The Neumann gap of a polyomino of 22 squares

· · · · A · B C ·
· · · D E F G H I
· J K L M N O · ·
· · P Q · R · · ·
S T U · · · · · ·
· V · · · · · · ·

With ∂ψ/∂n = 0 on the boundary of these 22 unit squares, the continuum −∇² has λ₁ = 0. Bound λ₂. Refine the bounds with high-order elements.

Bounds are rounded outwards (lower ones down, upper ones up). Widths come from the printed bounds.

Let m be the mean of ψ on a square. Over adjacent pairs, Σ(m − m′)² ≤ ∫|∇ψ|², and the variance within the squares is at most ∫|∇ψ|²/π². Adding the variances between and within them gives 1/λ₂ ≤ 1/a + 1/π², where a is the gap of the squares' graph Laplacian.

Dropping CH, DL, FN, GO and PQ leaves a tree. Join every pair of squares by its path. By Cauchy–Schwarz, 22/a is at most the largest total length of the paths through one link.

link | smaller side | sizes | each side's summed distances to it | total length
LM | JKLPQSTUV | 9, 13 | 23, 33 | 9×13 + 13×23 + 9×33 = 713
EM | ABCDEFGHI | 9, 13 | 19, 37 | 9×13 + 13×19 + 9×37 = 697
KL | JKPSTUV | 7, 15 | 15, 47 | 7×15 + 15×15 + 7×47 = 659
EF | BCFGHI | 6, 16 | 11, 52 | 6×16 + 16×11 + 6×52 = 584
KP | PSTUV | 5, 17 | 9, 63 | 5×17 + 17×9 + 5×63 = 553
FG | BCGHI | 5, 17 | 6, 68 | 5×17 + 17×6 + 5×68 = 527
PU | STUV | 4, 18 | 5, 80 | 4×18 + 18×5 + 4×80 = 482
TU | STV | 3, 19 | 2, 98 | 3×19 + 19×2 + 3×98 = 389
MN | NOR | 3, 19 | 2, 60 | 3×19 + 19×2 + 3×60 = 275
BG | BC | 2, 20 | 1, 88 | 2×20 + 20×1 + 2×88 = 236
GH | HI | 2, 20 | 1, 88 | 2×20 + 20×1 + 2×88 = 236
ST | S | 1, 21 | 0, 118 | 21 + 118 = 139
TV | V | 1, 21 | 0, 118 | 21 + 118 = 139
BC | C | 1, 21 | 0, 108 | 21 + 108 = 129
HI | I | 1, 21 | 0, 108 | 21 + 108 = 129
NO | O | 1, 21 | 0, 80 | 21 + 80 = 101
NR | R | 1, 21 | 0, 80 | 21 + 80 = 101
JK | J | 1, 21 | 0, 76 | 21 + 76 = 97
AE | A | 1, 21 | 0, 68 | 21 + 68 = 89
DE | D | 1, 21 | 0, 68 | 21 + 68 = 89
LQ | Q | 1, 21 | 0, 68 | 21 + 68 = 89

So a ≥ 22/713 and λ₂ ≥ 0.0307. The full Laplacian has the diagonal (1, 2, 2, 2, 4, 3, 4, 3, 1, 1, 3, 4, 3, 4, 2, 3, 2, 1, 1, 3, 2, 1). With 0.0756 taken off it, the pivots are 0.924, 1.92, 1.40, 1.92, 2.32, 2.49, 2.81, 1.55, 0.277, 0.924, 1.84, 2.72, 1.80, 2.45, 0.135, 2.01, −0.736, 4.27, 0.924, 1.84, 0.772, 0.00031. Only Q's is negative, so a > 0.0756 and λ₂ ≥ 0.0750. From above, try a bilinear ψ with these corner values:

  ·   ·   ·   ·  −4  −3 −14 −14 −15   ·
  ·   ·   ·   0  −2  −5 −11 −14 −15 −16
  ·   9   8   4   0  −5  −9 −12 −15 −16
  ·   9   9   7   3  −6  −8 −10   ·   ·
 21  20  15  11   7  −8  −7   ·   ·   ·
 21  20  18  15   ·   ·   ·   ·   ·   ·
  ·  20  20   ·   ·   ·   ·   ·   ·   ·

Summed from A to V, ∫|∇ψ|² = (22 + 36 + 6 + 112 + 106 + 160 + 78 + 34 + 6 + 4 + 82 + 150 + 316 + 58 + 52 + 208 + 192 + 12 + 6 + 96 + 148 + 16)/6 = 950/3, ∫ψ² = (448 + 6336 + 7572 + 64 + 376 + 2104 + 4800 + 7072 + 8652 + 2758 + 1804 + 516 + 298 + 1792 + 3448 + 4072 + 1860 + 1896 + 15132 + 12036 + 7906 + 13696)/36 = 52319/18 and ∫ψ = 3/2. Without its mean, ψ gives λ₂ ≤ 0.109. On triangles of diameter h, Crouzeix–Raviart elements with Liu's correction, and conforming linear ones, give these lower and upper bounds:

h | edges | lower | upper | width/upper | time
1 | 150 | 0.084 | 0.110 | 24% | 30 ms
1/2 | 564 | 0.090 | 0.101 | 11% | 30 ms
1/4 | 2184 | 0.0934 | 0.0975 | 4.2% | 50 ms
1/8 | 8592 | 0.0945 | 0.0962 | 1.8% | 0.4 s (also bounding λ₃ to λ₆)

The finest mesh also proves λ₃ ≥ ρ = 0.279. For a normalized trial state u of energy Λ < ρ and a field σ with div σ = −Λu and σ·n = 0 on the walls, let η² = ∫|σ − ∇u|². Lehmann–Goerisch gives 1/λ₂ ≤ 1/Λ + ρη²/(Λ²(ρ − Λ)).

degree | triangles | η² | lower | upper Λ | width/upper | time
2 | 88 | 0.0032 | 0.0929 | 0.0976 | 4.8% | 40 ms
3 | 424, graded | 4.05×10⁻⁵ | 0.095309 | 0.09537145 | 0.065% | 80 ms
4 | 760, graded | 1.1×10⁻⁶ | 0.0953414 | 0.0953431 | 0.0018% | 0.2 s